A metal ion with 7 nuclei, in a field

An electron spin 1/2 has H = 100 Sᶻ + Σ A S·I (model values, MHz) with 6 × ³¹P (I = 1/2, A = 6) and 1 × ⁵¹V (I = 7/2, A = −50). Bound the lowest energy E at M = Sᶻ + Σ Iᶻ = −4, 0 and 3.

Bounds are rounded outwards (lower ones down, upper ones up), and the pieces' minima and the coefficients in Hψ/ψ are rounded down. Gains and percentages come from the printed bounds.

A star of bonds has no sign problem, so by Perron–Frobenius each group's total spin K is maximal in the lowest state, K = (3, 7/2). Give each a piece A S·K + βSᶻ − μm, with m = Sᶻ + Kᶻ. These sum to H − μM if Σβ = 100 + μ, and then E ≥ μM + the sum of their minima. Their lower Breit–Rabi levels are −A/4 − μm − ½√(A²(K+½)² + 2Aβm + β²), or AK/2 ± β/2 − μm in the stretched states m = ±(K+½). With μ = 0, β = (100, 0) gives E ≥ −59.468 − 87.500 = −146.968 at every M.

Barta's bound is E ≥ min Hψ/ψ for any ψ > 0, with the off-diagonal elements made negative. View a group as 2K qubits with n up, and take ψ = Π zⁿ. To the diagonal energy, flip-flops add −Σ|A|z(2K − n)/2 with the electron up, and −Σ|A|n/(2z) with it down.

M = −4. The basis state Sᶻ = −1/2, Kᶻ = (0, −7/2) gives E ≤ −(100 + 50×7/2)/2 = −137.5. With μ = −3.1 the minima are:
  A = 6, β = 119, at m = −1/2: −1.5 − 1.55 − ½√(21² − 714 + 119²) ≥ −61.974
  A = −50, β = −22.1, at m = −4 (stretched): −87.5 + 11.05 − 12.4 ≥ −88.850
So E ≥ −61.974 − 88.850 + 12.4 = −138.424. With z = (5.99, 0.877), Hψ/ψ is at least:
  electron up, Σn = 2: −132.795 + 20.97n₁ − 3.075n₂, least at (0, 2): −138.945
  electron down, Σn = 3: −128.5 − 3.501n₁ − 3.507n₂, least at (0, 3): −139.021
So E ≥ −139.021 by Barta. Diagonalizing 7 states certifies [−138.42057, −138.42056], with ⟨Kᶻ⟩ ≈ (−0.05, −3.46).

M = 0. The basis state Sᶻ = −1/2, Kᶻ = (3, −5/2) gives E ≤ −(100 + 6×3 + 50×5/2)/2 = −121.5. With μ = 9 the minima are:
  A = 6, β = 11, at m = 5/2: −1.5 − 22.5 − ½√(21² + 330 + 11²) ≥ −38.934
  A = −50, β = 98, at m = −3: 12.5 + 27 − ½√(200² + 29400 + 98²) ≥ −101.039
So E ≥ −38.934 − 101.039 = −139.973. With z = (4.35, 1.64), Hψ/ψ is at least:
  electron up, Σn = 6: −236.8 + 16.05n₁ + 16n₂, least at (0, 6): −140.8
  electron down, Σn = 7: −128.5 − 3.69n₁ + 9.756n₂, least at (6, 1): −140.884
So E ≥ −140.884 by Barta. Diagonalizing 14 states certifies [−137.5593, −137.5592], with ⟨Kᶻ⟩ ≈ (2.96, −2.52).

M = 3. The basis state Sᶻ = −1/2, Kᶻ = (3, 1/2) gives E ≤ −(100 + 6×3 − 50×1/2)/2 = −46.5. With μ = 14 the minima are:
  A = 6, β = −9, at m = 7/2 (stretched): 9 − 4.5 − 49 ≥ −44.500
  A = −50, β = 123, at m = 1: 12.5 − 14 − ½√(200² − 12300 + 123²) ≥ −104.976
So E ≥ −44.500 − 104.976 + 42 = −107.476. With z = (5.467, 1.776), Hψ/ψ is at least:
  electron up, Σn = 9: −280.706 + 19.401n₁ + 19.4n₂, least at (2, 7): −106.104
  electron down, Σn = 10: −128.5 − 3.549n₁ + 10.923n₂, least at (6, 4): −106.102
So E ≥ −106.104 by Barta. Diagonalizing 9 states certifies [−104.702, −104.701], with ⟨Kᶻ⟩ ≈ (2.93, 0.31).

Each bound's distance from the upper end of E's enclosure, relative to that end's gain below the basis state. The last two bounds optimize a log ψ that is quadratic in the n's:
M | gain | pieces | Barta | quadratic, lower | quadratic, upper
−4 | 0.92056 | 0.37% | 65% | −138.42058 (<0.01%) | −138.42056 (<0.01%)
0 | 16.0592 | 15% | 21% | −138.45 (5.5%) | −137.5575 (0.011%)
3 | 58.201 | 4.8% | 2.4% | −104.94 (0.41%) | −104.701 (<0.01%)